Cutting a C₁₃H₁₃ anion with one hexagon into fragments: lower bounds in the Hubbard model

The neutral parent is C₁₃H₁₃, with the SMILES [CH2]C(=C)c1ccc([CH2])c(C([CH2])=C)c1. Its 13 carbons, numbered in that order, have one π orbital each, and the 13 bonds are 1–2–3, 4–5–6–7–8, 9–10–11, 2–4, 4–13, 7–9, 9–13 and 10–12. The Hamiltonian is H = −t Σ hᵢⱼ + U Σ nᵢ↑nᵢ↓, where hᵢⱼ = Σσ (c†ᵢσ cⱼσ + h.c.) hops along a bond. Here t = 1 and U = 4, so energies are in units of t.

We bound E₀, the lowest energy of this finite lattice model with 14 π electrons, using interacting pieces of at most six atoms.

Bounds are rounded outwards (lower ones down, upper ones up). Gaps and percentages come from the printed numbers.

From above, the best determinant found, which breaks spin symmetry with |n↑ − n↓| up to 0.88, gives −2.815 and a matrix-product state of bond dimension 200 gives E₀ ≤ −4.340, with a hopping energy of −12.3. For a lower bound, put xᵢ = nᵢ − 1 and qᵢ = xᵢ²/2. Since Σxᵢ = 1, the on-site terms equal 4Σqᵢ + 2, and any multiple μ(Σxᵢ − 1) can be subtracted. If H is cut into pieces, E₀ is at least the sum of their lowest eigenvalues, each taken over all electron numbers N and spins S (Anderson's bound).

Start with the bonds. Each term is shared equally among those of the 13 pieces that contain it. Here μ = 2.4, which leaves a constant of 4.4. Like pieces share a row.

piece | how many | N, S | energy ≥
−h₁₂ + 4q₁ + (4/3)q₂ − 2.4x₁ − 0.8x₂ | 5 | 3, 1/2 | −1.276
−h₂₄ + (4/3)(q₂ + q₄) − 0.8(x₂ + x₄) | 3 | 2, 0 | −1.442
−h₄₅ + (4/3)q₄ + 2q₅ − 0.8x₄ − 1.2x₅ | 4 | 2, 0 | −1.350
−h₅₆ + 2(q₅ + q₆) − 1.2(x₅ + x₆) | 1 | 2, 0 | −1.237

So E₀ ≥ 4.4 − 5×1.276 − 3×1.442 − 4×1.350 − 1.237 = −12.943. The pieces' ground states disagree: ⟨q₇⟩ is 0.158 in {6, 7} but 0.217 in {7, 8} (the symmetry-averaged trial state has 0.152). Moving a little of a term to the piece where it contributes the higher energy raises the sum.

The next table tunes the shares, then adds a free-electron piece that spans the whole graph (its minimum is −Σ|one-electron levels|), and then lets overlapping pieces trade terms Sᵢ·Sⱼ, xᵢxⱼ and longer hops that cancel in the sum. Each entry has its own tuned μ. A piece that lies inside a larger one is dropped. A linking piece is a bond that those rings miss, with its neighbours if that makes at most six.

pieces | how many | atoms in each | equal | tuned | free piece | trades | gap/hopping energy | seconds
bonds | 13 | 2 | −12.745 | −12.584 | −8.762 | −8.762 | 36% | 1.9
stars (an atom and its neighbours) | 8 | 3–4 | −6.233 | −5.501 | −5.501 | −5.438 | 8.9% | 4.5
connected triples | 18 | 3 | −7.880 | −7.256 | −6.939 | −6.742 | 20% | 6.7
hexagons with linking pieces | 4 | 4–6 | −5.438 | −4.957 | −4.957 | −4.783 | 3.6% | 21
connected sets of four | 26 | 4 | −7.812 | −5.405 | −5.405 | −5.292 | 7.7% | 28
bonds with all their neighbours | 8 | 4–6 | −6.245 | −5.034 | −5.034 | −4.842 | 4.1% | 32

For the hexagons with linking pieces, the three steps remove 44%, 0% and 16% of the equal shares' gap.

Here is a whole certificate on the hexagons with linking pieces, with the shares from the column “tuned” rounded. Here μ = 1.1, which leaves a constant of 3.1. A piece's slack is its mean in the trial state less its bound.

piece | copies | N, S | energy ≥ | slack
−(h₁₂ + h₂₃ + h₂₄) − 0.3h₄₅ − 0.5h₄,₁₃ + 4(q₁ + q₂ + q₃) + 2.5q₄ + 0.4q₅ + 0.8q₁₃ − 1.1(x₁ + x₂ + x₃) − 0.6x₄ − 0.1x₅ − 0.2x₁₃ | 1 | 6, 0 | −2.253 | 0.178
−0.7h₄₅ − 0.5(h₄,₁₃ + h₆₇ + h₉,₁₃) − h₅₆ − 0.3h₇₉ + 1.5q₄ + 3.6(q₅ + q₆) + 0.8q₇ + 1.1q₉ + 2.3q₁₃ − 0.5x₄ − (x₅ + x₆) − 0.3x₇ − 0.4x₉ − 0.6x₁₃ | 1 | 6, 0 | −2.350 | 0.221
−0.5h₆₇ − h₇₈ − 0.4h₇₉ + 0.4q₆ + 3.1q₇ + 4q₈ + 0.1q₉ − 0.1x₆ − 0.8x₇ − 1.1x₈ | 1 | 4, 1 | −1.257 | 0.098
−0.3h₇₉ − (h₉,₁₀ + h₁₀,₁₁ + h₁₀,₁₂) − 0.5h₉,₁₃ + 0.1q₇ + 2.8q₉ + 4(q₁₀ + q₁₁ + q₁₂) + 0.9q₁₃ − 0.7x₉ − 1.1(x₁₀ + x₁₁ + x₁₂) − 0.3x₁₃ | 1 | 7, 1/2 | −2.240 | 0.163

So E₀ ≥ 3.1 − 2.253 − 2.350 − 1.257 − 2.240 = −5.000. The slacks add up to 0.660, which is this certificate's gap, and 33% of that lies in the piece on {4, 5, 6, 7, 9, 13}. The best entry in the table of all the cuts gives −4.783 ≤ E₀ ≤ −4.340.